The magnetization curve of the spin-(½, 3/2, 3/2) Heisenberg diamond chain with single-ion anisotropy

Each cell n ∈ ℤ has spins aₙ, bₙ and cₙ of lengths ½, 3/2 and 3/2 (ħ = 1), and

H = H₀ − h Sᶻ_total, with H₀ = Σₙ [aₙ·bₙ + aₙ·cₙ + bₙ·aₙ₊₁ + cₙ·aₙ₊₁ − 1.5 bₙ·cₙ − 0.25 [(bᶻₙ)² + (cᶻₙ)²]].

Bound M, the ground state's Sᶻ per cell, for h ≥ 0.

Bounds on energies, M and h are rounded outwards (lower ones down, upper ones up). Widths come from the printed bounds.

Let e(h) be the ground-state energy per cell. At h = 4.8, the translates of

K = 0.8 a₁·b₁ + 0.2 a₂·b₂ + a₁·c₁ + b₁·a₂ + c₁·a₂ − 1.5 b₁·c₁ − 0.2 (bᶻ₁)² − 0.05 (bᶻ₂)² − 0.25 (cᶻ₁)² − 2.7 aᶻ₁ − 2.1 aᶻ₂ − 4.9 bᶻ₁ + 0.1 bᶻ₂ − 4.8 cᶻ₁

add up to H. The lowest sectors of K begin at −19.984 for total Sᶻ = ½ (46 states), −19.950 for 3/2 (38), −19.920 for 5/2 (25) and −19.987 for 7/2 (13). So e(4.8) ≥ −19.987.

Below, L ≤ e comes in the same way from clusters of up to seven spins, with optimized weights. These are separate certificates, which are not printed, and L(4.8) = −19.9485 improves on the bound from K. A matrix-product state with ⟨H₀⟩ ≤ ε and magnetization m (both rounded safely) gives e ≤ U = ε − hm, rounded up. Reversing all spins shows that M ≥ 0 for h > 0. A ground state at h is a trial state at h′, so (h′ − h)M ≤ U(h) − L(h′), and the best h′ on each side gives the last column. A cluster certificate proves M = 3.5 for h > 6.933.

h | ε | m | U | L | proved M
0 | −7.9472 | 2.5 | −7.9472 | −7.966 | within ±2.51
0.6 | −7.9472 | 2.5 | −9.4472 | −9.4508 | 2.468 to 2.501
1.2 | −7.9472 | 2.5 | −10.9472 | −10.9496 | 2.4940 to 2.5004
1.8 | −7.9472 | 2.5 | −12.4472 | −12.449 | 2.4970 to 2.5005
2.4 | −7.9472 | 2.5 | −13.9472 | −13.9486 | 2.4980 to 2.5006
3 | −7.9472 | 2.5 | −15.4472 | −15.4484 | 2.4986 to 2.5008
3.6 | −7.9472 | 2.5 | −16.9472 | −16.9483 | 2.4990 to 2.5011
4.2 | −7.9472 | 2.5 | −18.4472 | −18.4483 | 2.4992 to 2.5017
4.8 | −7.9472 | 2.5 | −19.9472 | −19.9485 | 2.4994 to 2.5034
5.4 | −7.9472 | 2.5 | −21.4472 | −21.4492 | 2.499 to 2.548
6 | −6.9608 | 2.6657 | −22.955 | −22.976 | 2.50 to 2.94
6.6 | −4.3186 | 3.0866 | −24.6901 | −24.716 | 2.85 to 3.35
7.2 | −1.5 | 3.5 | −26.7 | −26.7 | 3.5

The trial energy −7.9472 − 2.5h exceeds L(0.6) by at most 0.0036 and L(5.4) by at most 0.002, so 2.5 − 0.0036/(h − 0.6) ≤ M ≤ 2.5 + 0.002/(5.4 − h) in between. For 1.35 ≤ h ≤ 4.05, this keeps M within 2.4952 to 2.5015, where 5/2 is 5/7 of saturation. The trial state at h = 0 has, averaged over n, ⟨aᶻₙ⟩ = −0.435, ⟨bᶻₙ⟩ = 1.467, ⟨cᶻₙ⟩ = 1.467, ⟨aₙ·bₙ⟩ = −0.870, ⟨aₙ·cₙ⟩ = −0.870, ⟨bₙ·aₙ₊₁⟩ = −0.870, ⟨cₙ·aₙ₊₁⟩ = −0.870, ⟨bₙ·cₙ⟩ = 2.250, ⟨(bᶻₙ)²⟩ = 2.186 and ⟨(cᶻₙ)²⟩ = 2.186.

At h = 3, the rows 1.2 and 4.8 give (−10.9496 + 15.4472)/1.8 ≤ M ≤ (−15.4472 + 19.9485)/1.8. That interval depends on the cluster (a run of sites in the order a₁, b₁, c₁, a₂, …) as follows.

best of up to three clusters of each length, by the sum of both L | L(1.2) | L(4.8) | M(3) | width, as a part of saturation | time
a₁…a₂ | −11.234 | −20.008 | 2.34 to 2.54 | 5.7% | 0.05 s
a₁…b₂ | −11.119 | −19.987 | 2.40 to 2.53 | 3.7% | 0.2 s
a₁…c₂ | −10.962 | −19.963 | 2.491 to 2.509 | 0.51% | 0.4 s
first table (up to 7 spins) | −10.9496 | −19.9485 | 2.4986 to 2.5008 | 0.063% | 0.4 s

The rounded table can't prove an exactly flat plateau, but it limits how wide one can be. A state of magnetization M has ⟨H₀⟩ ≥ L + hM for every row of the first table. To be a ground state it must lie at or below every trial energy, which is possible only between the fields listed here for chosen values of M.

M | ⟨H₀⟩ ≥ | lowest h | highest h
1/2 | −7.966 | 0 | (−7.9472 + 7.966)/(2.5 − 0.5) ≤ 0.01
3/2 | −7.966 | 0 | (−7.9472 + 7.966)/(2.5 − 1.5) ≤ 0.02
5/2 | −7.9483 | 0 | (−6.9608 + 7.9483)/(2.6657 − 2.5) ≤ 5.96